BH⁵⁺ at a bond length of 0.6: finding a lower bound with a short, complete proof

An electron moves around two fixed nuclei on the z axis: A, of charge 5, at z = −0.3, and B, of charge 1, at z = 0.3. The boron nucleus is A, not B. The electron's distances are a from A and b from B. E is the ground-state energy. In atomic units, without the constant Coulomb energy between A and B,
  H = −∇²/2 + V, with V = −5/a − 1/b.
A large variational calculation gives E ≈ −14.1785 (computed), and the continuum starts at 0. The task is to prove a lower bound without a basis set, and to find an upper bound.

Use the prolate spheroidal coordinates λ = 5(a + b)/3 and μ = 5(a − b)/3, and let p = λ² − μ², so that λ ≥ 1, −1 ≤ μ ≤ 1 and V = 40μ/(3p) − 20λ/p. The lowest state is unique and has no nodes, so it is a function of λ and μ. With Δ = ∇²,
  |∇λ|² = 100(λ² − 1)/(9p), |∇μ|² = 100(1 − μ²)/(9p), ∇λ·∇μ = 0, Δλ = 200λ/(9p), Δμ = −200μ/(9p).

The local energy of φ = exp(−S) is
  W = Hφ/φ = V + ΔS/2 − |∇S|²/2.
For any state ψ of this form, integration by parts gives ⟨ψ|H − W|ψ⟩ = ∫|∇ψ − ψ∇φ/φ|²/2 ≥ 0, so E ≥ inf W (Barta's inequality). Here S must be finite inside the region. It may have cusps, but no kink across a surface, which would add a delta function to W. To be checked by hand, the proof must be short, so allow at most 20 terms in the numerator of W minus a constant, as one fraction in λ and μ. Limits are for ε → 0⁺. Proved bounds are rounded outwards, the window comes from the printed bounds, and its percentage is rounded up.

A beam search adds simple terms to S one at a time, within that limit, with constants sized from the variational calculation. At each step it keeps up to three forms of S, judged by their gap to the computed E and the length of the numerator, and in all it tries about 100. The steps below retrace the winning form, and show in hindsight that all but the last fall short of the final bound. Each new term is compared with others that are picked afterwards, from those that do clearly worse, or from the best few of those that are too long for the search.

Start with S = αλ + βμ, for which
  W = −50α²(λ² − 1)/(9p) − 50β²(1 − μ²)/(9p) + 20(5α − 9)λ/(9p) + 20(6 − 5β)μ/(9p).
A search over simple configurations finds a few that bound inf W from above.
  At λ = 1, μ = ε − 1 (at A), εW tends to C₁ = 50α/9 + 50β/9 − 50/3, which must not be negative.
  At λ = 1.5, μ = 1 (on the axis, 0.15 from B), W is W₁ = −50α²/9 + 40α/3 − 80β/9 − 40/3.
So inf W ≤ W₁ + 8C₁/5 = −50α²/9 + 200α/9 − 40 = −160/9 − 50(α − 2)²/9. Whatever the coefficients, that is at most −17.7.

Some candidates for a term γf, with all the coefficients optimized (computed):
  f | terms in the numerator | best γ | inf W
  ln(2 − μ) | 11 | 0.83 | −14.3
  μ/(1 + λ) | 14 | no gain (meaning under about 1% of what is left to gain)
  μ² | 7 | −0.13 | −14.6
  ln(5 + λ² − μ²) | 22 | 0.65 | −15.5
  1/λ | 8 | no gain
  ln(2 + μ) | 11 | 0.81 | −15.2
Another candidate within the limit, 1/(2 − μ), does better at this step. But the winning form has f = ln(2 − μ), for which Δf = (200μ/(2 − μ) − 100(1 − μ²)/(2 − μ)²)/(9p), so that S = αλ + βμ + γ ln(2 − μ) and
  W = −50α²(λ² − 1)/(9p) + 20(5α − 9)λ/(9p) + 20(6 − 5β)μ/(9p) + 100γμ/(9p(2 − μ)) − 50γ(1 − μ²)/(9p(2 − μ)²) − 50(1 − μ²)(β − γ/(2 − μ))²/(9p).
A search over simple configurations finds a few that bound inf W from above.
  At λ = 1.25, μ = −2/3 (0.18 from A), W is W₁ = −450α²/161 − 4000β²/1449 + 1000βγ/483 − 125γ²/322 + 2000α/161 + 3200β/483 − 925γ/322 − 4880/161.
  At λ = 1.5, μ = −2/3 (0.25 from A), W is W₂ = −50α²/13 − 200β²/117 + 50βγ/39 − 25γ²/104 + 120α/13 + 160β/39 − 185γ/104 − 280/13.
  At λ = 1.25, μ = −1 (on the axis, 0.075 from A), W is W₃ = −50α²/9 + 2000α/81 + 1600β/81 − 1600γ/243 − 1840/27.
  At λ = 1.5, μ = 1 (on the axis, 0.15 from B), W is W₄ = −50α²/9 + 40α/3 − 80β/9 + 80γ/9 − 40/3.
So inf W ≤ 149891W₁/400950 + 105482W₂/200475 + 3W₃/50 + W₄/25 = −2642α²/729 − 1408β²/729 + 352βγ/243 − 22γ²/81 + 92344α/8019 + 1328β/243 − 166γ/81 − 8104/297, which is concave. Whatever the coefficients, that is at most −14.272.

Some candidates for a term δf, with all the coefficients optimized (computed):
  f | terms in the numerator | best δ | inf W
  ln(1 + λ) | 16 | −0.13 | −14.224
  ln(2 + λ + μ) | 25 | −0.081 | −14.258
  1/λ² | 26 | 0.0090 | −14.258
  μ⁵ | 19 | −0.0018 | −14.286
  ln(2 + μ) | 13 | −0.040 | −14.278
The winning form has f = ln(1 + λ), for which Δf = 100/(9(λ² − μ²)), so that S = αλ + βμ + γ ln(2 − μ) + δ ln(1 + λ) and
  W = 20(5α − 9)λ/(9p) + 20(6 − 5β)μ/(9p) + 100δλ/(9p(1 + λ)) − 50δ(λ² − 1)/(9p(1 + λ)²) + 100γμ/(9p(2 − μ)) − 50γ(1 − μ²)/(9p(2 − μ)²) − 50(α + δ/(1 + λ))²(λ² − 1)/(9p) − 50(1 − μ²)(β − γ/(2 − μ))²/(9p).
A search over simple configurations finds a few that bound inf W from above.
  At λ = 1.5, μ = −2/3 (0.25 from A), W is W₁ = −50α²/13 − 40αδ/13 − 200β²/117 + 50βγ/39 − 25γ²/104 − 8δ²/13 + 120α/13 + 160β/39 − 185γ/104 + 40δ/13 − 280/13.
  At λ = 1, μ = −0.75 (between A and B, 0.075 from A), W is W₂ = −50β²/9 + 400βγ/99 − 800γ²/1089 + 1600α/63 + 400β/21 − 58400γ/7623 + 800δ/63 − 480/7.
  At λ = 2, μ = 0.75 (0.38 from B), W is W₃ = −160α²/33 − 320αδ/99 − 70β²/99 + 112βγ/99 − 224γ²/495 − 160δ²/297 + 640α/99 − 80β/33 + 736γ/495 + 160δ/99 − 96/11.
  At λ = 1.5, μ = −1 (on the axis, 0.15 from A), W is W₄ = −50α²/9 − 40αδ/9 − 8δ²/9 + 40α/3 + 80β/9 − 80γ/27 + 40δ/9 − 104/3.
  At λ = 2, μ = −1 (on the axis, 0.30 from A), W is W₅ = −50α²/9 − 100αδ/27 − 50δ²/81 + 200α/27 + 100β/27 − 100γ/81 + 50δ/27 − 160/9.
So inf W ≤ 57W₁/100 + 3W₂/20 + 17W₃/100 + W₄/20 + 3W₅/50 = −23344α²/6435 − 5894αδ/2145 − 12406β²/6435 + 98401βγ/64350 − 18355477γ²/56628000 − 50563δ²/96525 + 101632α/9009 + 27278β/5005 − 281778193γ/132132000 + 192193δ/45045 − 671828/25025, which is concave. Whatever the coefficients, that is at most −14.211.

Some candidates for a term ηf, with all the coefficients optimized (computed):
  f | terms in the numerator | best η | inf W
  μ² | 20 | 0.024 | −14.184
  1/(2 + μ) | 32 | 0.020 | −14.198
  μ³ | 24 | −0.0049 | −14.188
  ln(2 + μ) | 20 | −0.039 | −14.194
  λμ | 19 | no gain
The winning form has f = μ², for which Δf = 200(1 − 3μ²)/(9p), so that S = αλ + βμ + γ ln(2 − μ) + δ ln(1 + λ) + ημ².
The optimum has α ≈ 1.60, β ≈ 1.86, γ ≈ 1.03, δ ≈ −0.128 and η ≈ 0.0244, and gives inf W ≈ −14.1837. To leave room to round the coefficients, aim for E ≥ −14.184. No short proof of that is found, nor of E ≥ −14.186, so settle for E ≥ −14.188.

Round the coefficients to fractions one at a time, optimizing the rest again. Repeat with larger denominators, and keep the shortest proof found. With S = 1.598λ + 1.866μ + 1.042 ln(2 − μ) − 0.128 ln(1 + λ) + 0.026μ²,
  p(V + 14.188) = 3547λ²/250 − 20λ + 40μ/3 − 3547μ²/250
  pΔS/2 = 799λ/45 − 64λ/(45(1 + λ)) + 32(λ² − 1)/(45(1 + λ)²) + 13(1 − μ²)/45 − 311μ/15 − 26μ²/45 + 521μ/(45(2 − μ)) − 521(1 − μ²)/(90(2 − μ)²)
  p|∇S|²/2 = 50(799/500 − 16/(125(1 + λ)))²(λ² − 1)/9 + 50(1 − μ²)(933/500 + 13μ/250 − 521/(500(2 − μ)))²/9
The variables separate, as p(W + 14.188) = F + G with
  F = −101λ/45 + 3547λ²/250 − 64λ/(45(1 + λ)) + 32(λ² − 1)/(45(1 + λ)²) − 50(799/500 − 16/(125(1 + λ)))²(λ² − 1)/9
  G = 13(1 − μ²)/45 − 37μ/5 − 33223μ²/2250 + 521μ/(45(2 − μ)) − 521(1 − μ²)/(90(2 − μ)²) − 50(1 − μ²)(933/500 + 13μ/250 − 521/(500(2 − μ)))²/9
Numerically, F is lowest near λ = 1.39, at 11.2298, and G near μ = 0.61, at −11.2253. As p > 0, it is enough to prove F ≥ 11.228 and G ≥ −11.228.
Clearing the denominators of F,
  N = 45000(1 + λ)(F − 11.228) = 2965 − 3955λ + 1331λ² + 59λ³
Put λ = 1 + w, with w ≥ 0. Then
  N = 400 − 1116w + 1508w² + 59w³
Rounding each coefficient down gives N ≥ Q, where
  Q = 400 − 1200w + 1500w² + 59w³
    Its terms come closest to cancelling near w = 0.51, so try simple squares, including some that are small there, and choose among them by linear programming:
    = 300(1 − 2w)² + 100 + 300w² + 59w³
Clearing the denominators of G,
  M = 45000(2 − μ)²(11.228 + G) = 3515 + 6850μ − 17276μ² − 38862μ³ + 28085μ⁴ + 45812μ⁵ + 676μ⁶
Put μ = 1 − 2v, with 0 ≤ v ≤ 1. Then
  M = 28800 − 402336v + 2011632v² − 4360944v³ + 4276560v⁴ − 1595776v⁵ + 43264v⁶
    = 550(1 − v)²(5 − 32v + 35v²)² + 602(1 − v)(5 − 32v + 35v²)² + 2178v(1 − v)²(2 − 13v + 15v²)² + 9676v⁴(1 − v)(5 − 7v)² + 2v(1 − v)³(7 + 22v + 94v² + 7963v³) + 128v + 1072v²
In the final forms, every term is a product of squares and of factors that are nonnegative in the allowed ranges, so W ≥ −14.188 everywhere, and E ≥ −14.188.

For an upper bound, try ψ = P exp(−S), with S = αλ and P a polynomial. With the parameters optimized (computed), a constant polynomial gives −10.23072. Add up to three more terms, one at a time, for as long as each closes at least 5% of the gap to the computed E and leaves the working short.
For the first of them, 10 candidates are tried. The best, and a few of those that do clearly worse, would give:
  μ: −13.07482
  μ³: −11.87355
  μ²: −10.40010
Keep μ.
The other nine are tried for the next term, and are listed in the same way:
  λ²μ²: −13.64176
  λμ²: −13.93771
  μ²: −14.04641
Keep μ².
The other eight are tried for the next term, and are listed in the same way:
  μ³: −14.17040
  μ⁴: −14.04960
  λ: −14.04641
  λμ: −14.04641
Keep μ³.

Take S = 14λ/9 and P = 11 − 15μ + 13μ² − 6μ³. By the variational principle E ≤ ⟨WP² + |∇P|²/2⟩/⟨P²⟩, where ⟨X⟩ is the mean of X with weight exp(−2S). Here
  W = V + ΔS/2 − |∇S|²/2 = 20(490 − 99λ + 486μ − 490λ²)/(729p)
  P² = 121 − 330μ + 511μ² − 522μ³ + 349μ⁴ − 156μ⁵ + 36μ⁶
  |∇P|²/2 = 50(225 − 780μ + 991μ² − 156μ³ − 892μ⁴ + 936μ⁵ − 324μ⁶)/(9p)
The volume element is proportional to λ² − μ², with μ from −1 to 1 and λ from 1 to ∞. Every integrand is then a polynomial times exp(−kλ), and the integrals Aₙ of λⁿ exp(−kλ) obey Aₙ = A₀ + nAₙ₋₁/k.
With the exact means, ⟨P²⟩ ≈ 317.27174 and ⟨WP² + |∇P|²/2⟩ ≈ −4495.7439, which proves E ≤ −14.17001.

Together, −14.188 ≤ E ≤ −14.17001, a window of 0.01799. The continuum starts at 0, so the state is bound, and the window is at most 0.13% of its binding energy.